Three lower bounds compared for a quartic-plus-sextic potential in two dimensions

(a) A particle in two dimensions has H = −∇² + V with V = r⁶ − r⁴/4 (ħ²/2m = 1). E₀ is its lowest energy. Bound E₀ by a solvable potential, by a factorization and by Temple's inequality.
(b) E₀ is its lowest energy with angular momentum ℓ = 1. The rest is as in (a).

Bounds are rounded outwards (lower ones down, upper ones up), and energy variances are rounded up. Gaps, percentages and ratios of misses come from the rounded numbers as printed.

(a) The ground state has no node, so work among radial states. Here ∇²ψ = ψ″ + ψ′/r, with weight r.

The harmonic potential V₀ = r² has levels eₙ = 4n + 2. Since
  V − V₀ + 1/2 = r⁶ − r⁴/4 − r² + 1/2 = (r² − 2/3)²(r² + 13/12) + 1/54 ≥ 0
min–max gives E₀ ≥ 2 − 1/2 = 3/2.

For real W(r), integrating ‖ψ′ + Wψ‖² by parts gives H = A†A + U, with A = d/dr + W and U = V + div W − W², where div W = W′ + W/r (it is enough to treat ψ that vanish near r = 0). As A†A ≥ 0, E₀ ≥ inf U, and a number lies under U if the difference can be written with no negative term. With W = kr³ + br² + ar, U = (1 − k²)r⁶ − 2bkr⁵ − (2ak + b² + 1/4)r⁴ − 2abr³ + (4k − a²)r² + 3br + 2a, and inf U is largest near a = 1.40, b = −0.548 and k = 0.927. For W = 24r³/25 − 29r²/50 + 7r/5,
  div W = 96r²/25 − 87r/50 + 14/5 and W² = 576r⁶/625 − 696r⁵/625 + 7561r⁴/2500 − 203r³/125 + 49r²/25
  U = 49r⁶/625 + 696r⁵/625 − 4093r⁴/1250 + 203r³/125 + 47r²/25 − 87r/50 + 14/5
  U − 97/40 = (r − 5/4)²[(r − 1/2)²(49r²/625 + 347r/250 + 491/2000) + (r − 5/12)² + 67r/30000 + 361/72000] + r³/10000 + 257r²/32000 ≥ 0
so E₀ ≥ 97/40 = 2.425.

Let E₁ be the next level in this sector. The harmonic potential V₀ = 4r² has levels eₙ = 2(4n + 2). Since
  V − V₀ + 225/64 = r⁶ − r⁴/4 − 4r² + 225/64 = (r² − 5/4)²(r² + 9/4) + r²/16 ≥ 0
min–max gives E₁ ≥ 12 − 225/64 = 543/64 > 25/3. If E₁ ≥ ρ, then (H − E₀)(H − ρ) ≥ 0, so a state of mean energy η < ρ and variance σ² gives Temple's bounds η − σ²/(ρ − η) ≤ E₀ ≤ η.

For ψ = (1 + r²)φ with φ = e^(−3r²/2), (H − 3)ψ = (r⁸ + 3r⁶/4 − 37r⁴/4 + 6r² − 1)φ. Averaging over the normalized φ², ⟨rⁿ⁺²⟩/⟨rⁿ⟩ = (n + 2)/6, so ⟨r²⟩ = 1/3, ⟨r⁴⟩ = 2/9, ⟨r⁶⟩ = 2/9, ⟨r⁸⟩ = 8/27, ⟨r¹⁰⟩ = 40/81, ⟨r¹²⟩ = 80/81, ⟨r¹⁴⟩ = 560/243 and ⟨r¹⁶⟩ = 4480/729. Then
  ‖ψ‖² = ⟨r⁴ + 2r² + 1⟩ = 2/9 + 2/3 + 1 = 17/9
  (ψ, (H − 3)ψ) = ⟨r¹⁰ + 7r⁸/4 − 17r⁶/2 − 13r⁴/4 + 5r² − 1⟩ = 40/81 + 14/27 − 17/9 − 13/18 + 5/3 − 1 = −151/162
  ‖(H − 3)ψ‖² = ⟨r¹⁶ + 3r¹⁴/2 − 287r¹²/16 − 15r¹⁰/8 + 1481r⁸/16 − 225r⁶/2 + 109r⁴/2 − 12r² + 1⟩ = 4480/729 + 280/81 − 1435/81 − 25/27 + 1481/54 − 25 + 109/9 − 4 + 1 = 3641/1458
so η = 3 + (−151/162)/(17/9) = 767/306 and σ² = (3641/1458)/(17/9) − (151/306)² < 1.08. Thus E₀ ≥ 767/306 − 1.08/(25/3 − 767/306) > 2.321.

So 2.425 ≤ E₀ ≤ 2.507, a gap of 3.3% of the zero-point energy (2.48). Numerically (uncertified) E₀ ≈ 2.4782. On the same scale the lower bounds 1.500, 2.425 and 2.321 miss it by 39%, 2.1% and 6.3%, and the upper by 1.2%. Here the factorization comes 0.1572/0.0532 ≈ 3.0 times closer than Temple's inequality.

(b) Writing ψ = re^(iθ)f(r) makes f a radial function in 4 dimensions, with ∇²f = f″ + 3f′/r and weight r³.

The harmonic potential V₀ = 4r² has levels eₙ = 2(4n + 4). Since
  V − V₀ + 7/2 = r⁶ − r⁴/4 − 4r² + 7/2 = (r² − 5/4)²(r² + 56/25) + r⁴/100 + 3r²/80 ≥ 0
min–max gives E₀ ≥ 8 − 7/2 = 9/2.

For real W(r), integrating ‖f′ + Wf‖² by parts gives H = A†A + U, with A = d/dr + W and U = V + div W − W², where div W = W′ + 3W/r (it is enough to treat f that vanish near r = 0). With W = br³ + ar, U = (1 − b²)r⁶ − (2ab + 1/4)r⁴ + (6b − a²)r² + 4a, and inf U is largest near a = 1.45 and b = 0.559. For W = 9r³/16 + 23r/16,
  div W = 27r²/8 + 23/4 and W² = 81r⁶/256 + 207r⁴/128 + 529r²/256
  U = 175r⁶/256 − 239r⁴/128 + 335r²/256 + 23/4
  U − 23/4 = 175r⁶/256 − 239r⁴/128 + 335r²/256 = (175/256)r²(r² − 239/175)² + 47r²/1400 ≥ 0
so E₀ ≥ 23/4 = 5.75.

The harmonic potential V₀ = 9r² has levels eₙ = 3(4n + 4). Since
  V − V₀ + 34/3 = r⁶ − r⁴/4 − 9r² + 34/3 = (r² − 2)²(r² + 3/4) + 3(r² − 5/3)² ≥ 0
min–max gives E₁ ≥ 24 − 34/3 = 38/3.

For f = φ = e^(−5r²/4), (H − 10)f = (r⁶ − r⁴/4 − 25r²/4)φ. Averaging over the normalized φ², ⟨rⁿ⁺²⟩/⟨rⁿ⟩ = (n + 4)/5, so ⟨r²⟩ = 4/5, ⟨r⁴⟩ = 24/25, ⟨r⁶⟩ = 192/125, ⟨r⁸⟩ = 384/125, ⟨r¹⁰⟩ = 4608/625 and ⟨r¹²⟩ = 64512/3125. Then
  (f, (H − 10)f) = ⟨r⁶ − r⁴/4 − 25r²/4⟩ = 192/125 − 6/25 − 5 = −463/125
  ‖(H − 10)f‖² = ⟨r¹² − r¹⁰/2 − 199r⁸/16 + 25r⁶/8 + 625r⁴/16⟩ = 64512/3125 − 2304/625 − 4776/125 + 24/5 + 75/2 = 131559/6250
so η = 10 − 463/125 = 787/125 and σ² = 131559/6250 − (463/125)² < 7.33. Thus E₀ ≥ 787/125 − 7.33/(38/3 − 787/125) > 5.14.

So 5.75 ≤ E₀ ≤ 6.30, a gap of 9.1% of the height above the bottom of the well (6.03). Numerically (uncertified) E₀ ≈ 6.027. On the same scale the lower bounds 4.50, 5.75 and 5.14 miss it by 25%, 4.6% and 15%, and the upper by 4.5%. Here the factorization comes 0.887/0.277 ≈ 3.2 times closer than Temple's inequality.